Casimir inequalities for the spin-(1, ½, ½) Heisenberg diamond chain

Each cell n ∈ ℤ has spins aₙ, bₙ and cₙ of lengths 1, ½ and ½ (ħ = 1), and

H = Σₙ [aₙ·bₙ + aₙ·cₙ + bₙ·aₙ₊₁ + cₙ·aₙ₊₁ + bₙ·cₙ].

Bound the ground-state energy per cell, e, in exact rationals by adding angular momenta.

Bounds and percentage ranges are rounded outwards (lower ends down, upper ends up). The gap and percentages come from the printed bounds.

Averaged over n, let x = ⟨aₙ·bₙ + aₙ·cₙ + bₙ·aₙ₊₁ + cₙ·aₙ₊₁⟩/4 and y = ⟨bₙ·cₙ⟩, so that e = 4x + y. A block here is two groups of spins, with one coupling inside each and one between them. The pairs in a group of total length A add up to [A(A + 1) − Σs(s + 1)]/2, and groups of lengths A ≥ B have a scalar product in [−B(A + 1), AB]. A block's lowest level, averaged over its images under the lattice's symmetries, is a linear inequality on the means, and a linear program combines these.

Single bonds give x ≥ −1 and y ≥ −3/4, so e ≥ −4 − 3/4 = −19/4 = −4.75.

Blocks of three spins:
- b₁·(a₁ + a₂) ≥ −½×(2 + 1), so x ≥ −3/4 (the last optimum had −1).
- With b₁ + c₁ of length 0 or 1, a₁·(b₁ + c₁) + 2 b₁·c₁ is at least 0 − 3/2 = −3/2 or −2 + 1/2 = −3/2, so x + y ≥ −3/4 (was −7/4).
Then e = 3x + (x + y) ≥ −9/4 − 3/4 = −3. An optimal point is x = −3/4, y = 0.

Blocks of four spins:
- With b₁ + c₁ of length 0 or 1, (a₁ + a₂)·(b₁ + c₁) + 3 b₁·c₁ is at least 0 − 9/4 = −9/4 or −3 + 3/4 = −9/4, so 4x + 3y ≥ −9/4 (was −3).
Then e = (8/3)x + (1/3)(4x + 3y) ≥ −2 − 3/4 = −11/4 = −2.75. An optimal point is x = −3/4, y = 1/4. Such blocks of five or six gain nothing in x and y alone.

All two-group blocks of up to six among seven consecutive spins (ordered a₁, b₁, c₁, a₂, …), with 9 unknowns, stay at −11/4.

From above, take products of blocks in which two groups at full length are coupled to their least total spin. The projection theorem gives the moments, and a bond between blocks has their product. Periods of 1, 2 and 3 cells were searched.
- Single spins, repeated every cell: point a₁ up and b₁, c₁ down. Then x = −1/2 and y = 1/4, so e ≤ −7/4 = −1.75.
- Pairs: nothing lower was found.
- Up to five spins, repeated every three cells: couple a₁ + a₂ (spin 2) with b₁ + c₁ (spin 1) to total spin 1, pointing up, so that, for example, ⟨a₁·b₁⟩ = −3/4, ⟨aᶻ₁⟩ = 3/4 and ⟨bᶻ₁⟩ = −1/4; couple b₂ + c₂ + b₃ + c₃ (spin 2) with a₃ to total spin 1, pointing down, so that, for example, ⟨b₂·a₃⟩ = −3/4, ⟨bᶻ₂⟩ = −3/8 and ⟨aᶻ₃⟩ = 1/2. Then x = (−8×3/4 − 4×9/32)/12 = −19/32 and y = 1/4, so e ≤ −17/8 = −2.125.

Numerically, weighted clusters of 10 spins certify e ≥ −2.586 (0.4 s for the best cluster tried), and a matrix-product state of bond dimension 32 certifies e ≤ −2.552 (0.9 s). The gap between the rational bounds −11/4 and −17/8 is 0.625, about 24% of |e| ≈ 2.552. By the numerical bounds, the rational lower bound's own error is 26 to 32% of that gap.

The matrix-product state has x = −0.7007 and y = 0.2500 (uncertified). Its excess over −11/4 is the sum of each inequality's slack times its multiplier:

inequality | slack | multiplier | product
x ≥ −3/4 | 0.0493 | 8/3 | 0.1315
4x + 3y ≥ −9/4 | 0.1972 | 1/3 | 0.0657

These products, from the rounded means, add up to 0.1972.

With coupling J on the y bonds, e = 4x + Jy. The inequalities above give:

J | optimal x, y | e ≥
0 to 3 | −3/4, 1/4 | −3 + (1/4)J
3 to 4 | 0, −3/4 | −(3/4)J